A two-dimensional donor in a disc with a magnetic field and a flux line: Temple and Lehmann bounds

In effective atomic units, H = ½(−i∇ + A)² − 2/r acts in the 2D continuum region r < 3, with ψ = 0 at r = 3. The vector potential A_φ = 0.125r + 0.25/r describes a uniform field B = 0.25 and a line of 0.25 flux quanta at the centre. States go as e^(imφ). The wave function is regular at r = 0. Enclose E, the lowest level with m = −2. Levels are counted within that sector.

Bounds, including intermediate ones, are rounded outwards (lower ones down, upper ones up). Gaps and percentages come from the printed numbers.

If E < ρ ≤ E₂, the second level, then (H − E)(H − ρ) ≥ 0. That gives Temple's E ≥ ⟨H⟩ − variance/(ρ − ⟨H⟩) whenever ⟨H⟩ < ρ. Here ½(m/r + A_φ)² = (49/32)/r² − 7/32 + 0.0078125r², so the kinetic energy has angular momentum 7/4. The terms −7/32 + 0.0078125r² are at least −7/32. Removing the wall at r = 3 lowers every level, to the Coulomb level n = 7/4 + 3/2 = 13/4, so E₂ ≥ −2²/(2·3.25²) − 7/32 ≥ −0.4081. A share 0.33 of the kinetic energy holds −2/r above its level n = 9/4, −(32/81)/0.33. The other 0.67 sees the empty cavity, whose second level exceeds 3.62, so E₂ ≥ 0.67·3.62 − (32/81)/0.33 − 7/32 ≥ 1.009. The tangent 2/r ≤ (33/32)/r² + 32/33 turns the empty cavity's Bessel order 7/4 into 1. That function's second positive zero exceeds 7.015, so E₂ ≥ 7.015²/18 − 32/33 − 7/32 ≥ 1.545. Rounding down, take ρ = 1.5.

Put r = 3x and write the radial function as r^(7/4) f(x). On 0 < x < 1,
  Hf = [−64x f″ − 288f′ − (768 + 252x − 81x³)f]/(1152x).
The measure is x^(9/2) dx, and f needs f(1) = 0. The first three basis functions are
  f₁ = 1 − x,  Hf₁ = −(5/12)/x + 43/96 + (7/32)x + (9/128)x² − (9/128)x³
  f₂ = x − x²,  Hf₂ = −(1/4)/x − 1/18 + (43/96)x + (7/32)x² + (9/128)x³ − (9/128)x⁴
  f₃ = x² − x³,  Hf₃ = −11/18 + (5/12)x + (43/96)x² + (7/32)x³ + (9/128)x⁴ − (9/128)x⁵
i, j | ⟨fᵢ, fⱼ⟩ | ⟨fᵢ, Hfⱼ⟩ | ⟨Hfᵢ, Hfⱼ⟩
1, 1 | 16/2145 | 20627/49884120 | ≈0.00669390974
1, 2 | 16/3315 | 131557/116396280 | ≈0.00856660056
2, 2 | 16/4845 | 145841/84540456 | ≈0.0112323054
1, 3 | 16/4845 | 16789/12809160 | ≈0.00974335974
2, 3 | 16/6783 | 6693179/3650610600 | ≈0.0130602382
3, 3 | 16/9177 | 547129/280816200 | ≈0.0155462513

Alone, f₁ has ⟨H⟩ = 20627/372096 ≈ 0.055 and variance 0.8943. Subtracting 0.8943/1.445 ≈ 0.619 gives E ≥ −0.564.
The 2×2 secular equation ε² − 2.48441ε − 0.421773 ≈ 0 has roots −0.15952 and 2.6440 (rounded up), so E ≤ −0.15952. Lehmann's vector, which maximizes the Temple bound, is near
  f = 4f₁ − 3f₂ = 4 − 7x + 3x²,
  Hf = −(11/12)/x + 47/24 − (15/32)x − (3/8)x² − (63/128)x³ + (27/128)x⁴,
with ⟨H⟩ ≈ −0.1500 and variance 0.05559. Subtracting 0.05559/1.65 ≈ 0.0337 gives E ≥ −0.1837.
The 3×3 secular equation ε³ − 8.91959ε² + 12.0059ε + 2.33419 ≈ 0 has roots −0.17201, 1.8823 and 7.2094 (rounded up), so E ≤ −0.17201. Lehmann's vector is near
  f = 6f₁ − 8f₂ + 3f₃ = 6 − 14x + 11x² − 3x³,
  Hf = −(1/2)/x + 187/144 − (49/48)x + (1/64)x² − (21/64)x³ + (99/128)x⁴ − (27/128)x⁵,
with ⟨H⟩ ≈ −0.17146 and variance 0.003341. Subtracting 0.003341/1.671 ≈ 0.00200 gives E ≥ −0.17346.

More polynomials close the gap, which is given relative to Δ = E₂ − E ≈ 2.05:
functions | Ritz upper | Temple with Ritz's vector | Lehmann lower | gap/Δ | seconds
1 | 0.06 | −0.57 | −0.57 | 0.31 | 0.001
2 | −0.159 | −0.229 | −0.181 | 0.011 | 0.002
3 | −0.1720 | −0.1748 | −0.1734 | 6.8e-4 | 0.003
4 | −0.172237 | −0.172260 | −0.172248 | 5.4e-6 | 0.004
6 | −0.1722381576 | −0.1722381613 | −0.1722381596 | 9.8e-10 | 0.006

The lower bound that each floor gives, with three functions (the last is min Hψ/ψ for a polynomial with one node):
floor | ρ | Lehmann
free atom | −0.4081 | no bound
shared kinetic energy | 1.009 | −0.17397
inverse-square tangent | 1.545 | −0.17330
local energy | 1.87 | −0.17300
At ρ = 1.5, raising the lower bound from −0.1734 to −0.1722381596 closes 83% of the 3-function gap.

Local-energy bounds on the same level as the outer wall moves:
outer wall's r | lower | upper
2.1 | 0.6556 | 0.6557
2.7 | −0.0036 | −0.0035
3 | −0.1723 | −0.1722
3.9 | −0.4190 | −0.4189
The level crosses zero between r = 2.1 and 2.7.